Counting the bound states of the well r⁴e^(−r)

In the continuum in three dimensions, H = −∇² + V(r) (ħ = 1, mass ½), with V(r) = −0.6r⁴e^(−r). For E = 0, −1 and −2, limit the number N(ℓ) of levels below E with angular momentum ℓ, and the total Σ(2ℓ + 1)N(ℓ).

Limits and their constants are rounded outwards to the digits shown (lower ones down, upper ones up), before being turned into whole counts. The tables' limits and the percentages come from the printed numbers.

In t = ln r, N(ℓ) counts the levels of −d²/dt² − q below −λ², where λ = ℓ + ½ and q = r²(E − V). At E = 0, q = 0.6r⁶e^(−r), which peaks at r ≈ 6.0. As q ≤ 69.39 ≤ 8.5², only ℓ ≤ 7 can count (Hardy). Each nodal interval needs its own share of ∫q₊^p dt, where q₊ = max(q, 0) (Bargmann for p = 1, otherwise Glaser–Martin–Grosse–Thirring):
∫q₊ dt = 72, times 1/2, gives N ≤ 36.00/λ
∫q₊² dt = 56133/16 ≈ 3508.3, times 3/16, gives N ≤ 657.9/λ³
∫q₊⁴ dt ≈ 1.1903×10⁷, times 945/8192, gives N ≤ 1374000/λ⁷
Solvable wells in t, with y ∝ r^b, give both limits. Pöschl and Teller's c + Ay/(1 + y)² has ⌈(√(A + b²/4) − 2√(λ² − c))/b − ½⌉ levels. A negative count means none. Interval arithmetic proves:
(a) Aimed at ℓ = 5, y = (r/5.8)^(5/2) allows q ≥ −44.49 + 440y/(1 + y)², so N ≥ ⌈7.905 − 4√(λ² + 44.49)/5⌉.
(b) Aimed at ℓ = 0, y = (r/5.5)⁴ allows q ≥ −2.59 + 268y/(1 + y)², so N ≥ ⌈3.623 − √(λ² + 2.59)/2⌉.
(c) Aimed at ℓ = 5, y = (r/5.9)⁴ allows q ≤ 9.41 + 248y/(1 + y)², so N ≤ ⌈3.469 − √(λ² − 9.41)/2⌉ for λ² > 9.41.
(d) Aimed at ℓ = 0, y = (r/5.7)⁴ allows q ≤ 0.07 + 352y/(1 + y)², so N ≤ ⌈4.217 − √(λ² − 0.07)/2⌉.
The table has the three integral limits that depend on λ, which are to be rounded down, and the lettered ones, which are to be rounded up. Then come the range that all the limits prove, and the true N from a validated node count.
ℓ | p=1 | p=2 | p=4 | (a) | (b) | (c) | (d) | proved | N
0 | 72.0 | 5270 | 176000000 | 2.55 | 2.78 | none | 4.01 | 3–5 | 4
1 | 24.0 | 195 | 80500 | 2.43 | 2.52 | none | 3.48 | 3–4 | 4
2 | 14.4 | 42.2 | 2260 | 2.20 | 2.13 | none | 2.98 | 3 | 3
3 | 10.3 | 15.4 | 214 | 1.87 | 1.69 | 2.63 | 2.48 | 2–3 | 3
4 | 8.00 | 7.22 | 36.8 | 1.46 | 1.23 | 1.83 | 1.98 | 2 | 2
5 | 6.55 | 3.96 | 9.03 | 0.98 | 0.75 | 1.19 | 1.48 | 1–2 | 2
6 | 5.54 | 2.40 | 2.81 | 0.45 | 0.27 | 0.61 | 0.97 | 1 | 1
7 | 4.80 | 1.56 | 1.03 | −0.13 | −0.22 | 0.05 | 0.47 | 0–1 | 0
The total, 105, is bracketed by 3 + 9 + 15 + 14 + 18 + 11 + 13 = 83 and 5 + 12 + 15 + 21 + 18 + 22 + 13 + 15 = 121. For ℓ ≤ 7, Bargmann alone allows 547, and all the integrals 421. Numerically, as λ rises from ½, N drops at λ ≈ 1.503, 3.714, 5.672 and 7.490. These have Σλ ≈ 18.379 and Σλ³ ≈ 657.29, which are 51% and 99.9% of their Lieb–Thirring limits, 36.00 and 657.9.

At E = −1, q = 0.6r⁶e^(−r) − r², which peaks at r ≈ 5.2 and vanishes at 1.77 and 7.60. As q ≤ 38.41 ≤ 6.5², only ℓ ≤ 5 can count. The integrals are about 27.385, 775.68 and 825870, so N ≤ 13.70/λ, 145.5/λ³ and 95270/λ⁷.
Morse's c + A(2y − y²) has ⌈(√A − √(λ² − c))/|b| − ½⌉ levels.
(a) Aimed at ℓ = 4, y = (r/5.2)^(3/2) allows q ≥ −47.92 + 86(2y − y²), so N ≥ ⌈5.682 − 2√(λ² + 47.92)/3⌉.
(b) Aimed at ℓ = 0, y = (r/5.4)² allows q ≥ −12.68 + 48(2y − y²), so N ≥ ⌈2.964 − √(λ² + 12.68)/2⌉.
(c) Aimed at ℓ = 4, y = (r/5)⁶ allows q ≤ 8.63 + 132y/(1 + y)², so N ≤ ⌈1.480 − √(λ² − 8.63)/3⌉ for λ² > 8.63.
(d) Aimed at ℓ = 0, y = (r/4.6)⁶ allows q ≤ 264y/(1 + y)², so N ≤ ⌈2.254 − λ/3⌉.
ℓ | p=1 | p=2 | p=4 | (a) | (b) | (c) | (d) | proved | N
0 | 27.4 | 1170 | 12200000 | 1.05 | 1.16 | none | 2.09 | 2–3 | 2
1 | 9.14 | 43.2 | 5580 | 0.95 | 1.03 | none | 1.76 | 2 | 2
2 | 5.48 | 9.32 | 157 | 0.77 | 0.78 | none | 1.43 | 1–2 | 1
3 | 3.92 | 3.40 | 14.9 | 0.51 | 0.46 | 0.85 | 1.09 | 1 | 1
4 | 3.05 | 1.60 | 2.55 | 0.17 | 0.09 | 0.35 | 0.76 | 1 | 1
5 | 2.50 | 0.88 | 0.63 | −0.22 | −0.32 | −0.06 | 0.43 | 0 | 0
The total, 29, is bracketed by 2 + 6 + 5 + 7 + 9 = 29 and 3 + 6 + 10 + 7 + 9 = 35.

At E = −2, q = 0.6r⁶e^(−r) − 2r², which peaks at r ≈ 4.5 and vanishes at 2.57 and 5.89. As q ≤ 14.86 ≤ 4.5², only ℓ ≤ 3 can count. The integrals are about 7.1664, 81.194 and 13159, so N ≤ 3.584/λ, 15.23/λ³ and 1518/λ⁷.
(a) Aimed at ℓ = 0, y = (r/4.5)² allows q ≥ −19.16 + 33(2y − y²), so N ≥ ⌈2.372 − √(λ² + 19.16)/2⌉.
(b) Aimed at ℓ = 2, y = (r/4.5)⁶ allows q ≤ 60y/(1 + y)², so N ≤ ⌈0.885 − λ/3⌉.
(c) Aimed at ℓ = 0, y = (r/4.3)⁸ allows q ≤ 80y/(1 + y)², so N ≤ ⌈0.725 − λ/4⌉.
ℓ | p=1 | p=2 | p=4 | (a) | (b) | (c) | proved | N
0 | 7.17 | 122 | 195000 | 0.16 | 0.72 | 0.60 | 1 | 1
1 | 2.39 | 4.52 | 88.9 | 0.05 | 0.39 | 0.35 | 1 | 1
2 | 1.44 | 0.98 | 2.49 | −0.15 | 0.06 | 0.10 | 0 | 0
3 | 1.03 | 0.36 | 0.24 | −0.44 | −0.28 | −0.15 | 0 | 0
The total is exactly 1 + 3 = 4.